Frustrating spins 1/2 on a polyhedron of 4 triangles and 6 quadrilaterals

All 10 sites have spin s = 1/2. H = Σ J Sᵢ·Sⱼ over 18 bonds:
J = 3 on 2–3, 3–4, 6–8, 8–9
J = 1 on 1–7, 2–10, 4–7, 5–10, 6–7, 9–10
J = x on 1–2, 1–9, 3–7, 3–10, 4–5, 5–6, 7–8, 8–10
As x rises from 0, bound the first point x* at which the ground state's total spin changes.

Bounds are rounded outwards (lower ones down, upper ones up), and the intercepts and slopes of the states' lines are rounded up. Percentages come from the printed bounds.

Write H = A + xB. For x ≤ 0, Lieb–Mattis applies to the sublattices {1,2,4,5,6,9} and {3,7,8,10}, of spins 6×1/2 = 3 and 4×1/2 = 2, so S = 1. Let E be the lowest energy with S = 1, and F that of the other 5 sectors. Certified diagonalization (<0.1 s) gives, at x = 0:
S | multiplets | energy ≥ | slope ⟨B⟩ ≤
0 | 42 | −7.657 | 0.428
1 | 90 | −8.091 | 1.117
2 | 75 | −6.753 | 1.089
3 | 35 | −4.919 | 0.628
4 | 9 | −0.242 | 1.426
The one sector left out has energy ≥ 4.499.

Split B into solvable pieces, with S(…) summing spins:
  S(3,8)·S(7,10) ≥ −1×(1 + 1) = −2
  S₁·S(2,9) ≥ −(1/2)×(1 + 1) = −1; likewise S₅·S(4,6)
So B ≥ −2 − 2×1 = −4. By Weyl, F ≥ −7.657 − 4x while E's state at x = 0 gives E ≤ −8.09 + 1.117x, so x* ≥ 0.433/5.117 ≥ 0.0846.

E and F are concave, so they lie above their chords and below their states' lines ⟨A⟩ + x⟨B⟩. The spin holds while one of E's lines is under F's chords, and has changed once one of F's lines is under E's chords.
x = 2: E ≥ −10.594 with line −4.626 − 2.983x, and F ≥ −9.884 (S = 0) with line −5.163 − 2.359x.
  −8.09 + 1.117x minus F's chord is −0.433 at 0 and 4.028 at 2, so x* ≥ 2×0.433/4.461 ≥ 0.19.
x = 1: E ≥ −8.094 with line −6.384 − 1.709x, and F ≥ −8.055 (S = 0) with line −6.732 − 1.322x.
  −8.09 + 1.117x minus F's chord is −0.433 at 0 and 1.082 at 1, so x* ≥ 1×0.433/1.515 ≥ 0.28.
x = 0.5: E ≥ −7.705 with line −7.815 + 0.222x, and F ≥ −7.684 (S = 0) with line −7.502 − 0.362x.
  [0, 0.5] is safe: at worst, at 0.5, −7.704 < −7.684.
  −7.815 + 0.222x minus F's chord is −0.02 at 0.5 and 0.462 at 1, so x* ≥ 0.5 + 0.5×0.02/0.482 ≥ 0.52.
x = 0.8: E ≥ −7.818 with line −7.008 − 1.011x, and F ≥ −7.831 (S = 0) with line −7.337 − 0.615x.
  −7.337 − 0.615x minus E's chord is 0.0605 at 0.5 and −0.011 at 0.8, so x* ≤ 0.5 + 0.3×0.0605/0.0715 ≤ 0.76.
x = 0.6: E ≥ −7.7007 with line −7.607 − 0.156x, and F ≥ −7.7241 (S = 0) with line −7.4562 − 0.4463x.
  −7.815 + 0.222x minus F's chord is −0.02 at 0.5 and 0.0423 at 0.6, so x* ≥ 0.5 + 0.1×0.02/0.0623 ≥ 0.532.
  −7.4562 − 0.4463x minus E's chord is 0.02565 at 0.5 and −0.02328 at 0.6, so x* ≤ 0.5 + 0.1×0.02565/0.04893 ≤ 0.553.
x = 0.54: E ≥ −7.6985 with line −7.7411 + 0.079x, and F ≥ −7.6988 (S = 0) with line −7.485 − 0.3958x.
  −7.7411 + 0.079x minus F's chord is −0.0176 at 0.5 and 0.00036 at 0.54, so x* ≥ 0.5 + 0.04×0.0176/0.01796 ≥ 0.5391.
  −7.485 − 0.3958x minus E's chord is 0.0221 at 0.5 and −0.000232 at 0.54, so x* ≤ 0.5 + 0.04×0.0221/0.022332 ≤ 0.5396.

So 0.5391 ≤ x* ≤ 0.5396. The width is 0.093% of the lower end, and Weyl's bound reached 16% of that end. To first order in x, S = 0 would cross at (−7.657 + 8.091)/(1.117 − 0.428) ≈ 0.630. Classical spins start to cant near 0.197. Further diagonalization finds a ground state with S = 0 at x = 0.541; S = 1 at x = 1, 1.5, 2, 3, 5 and 10.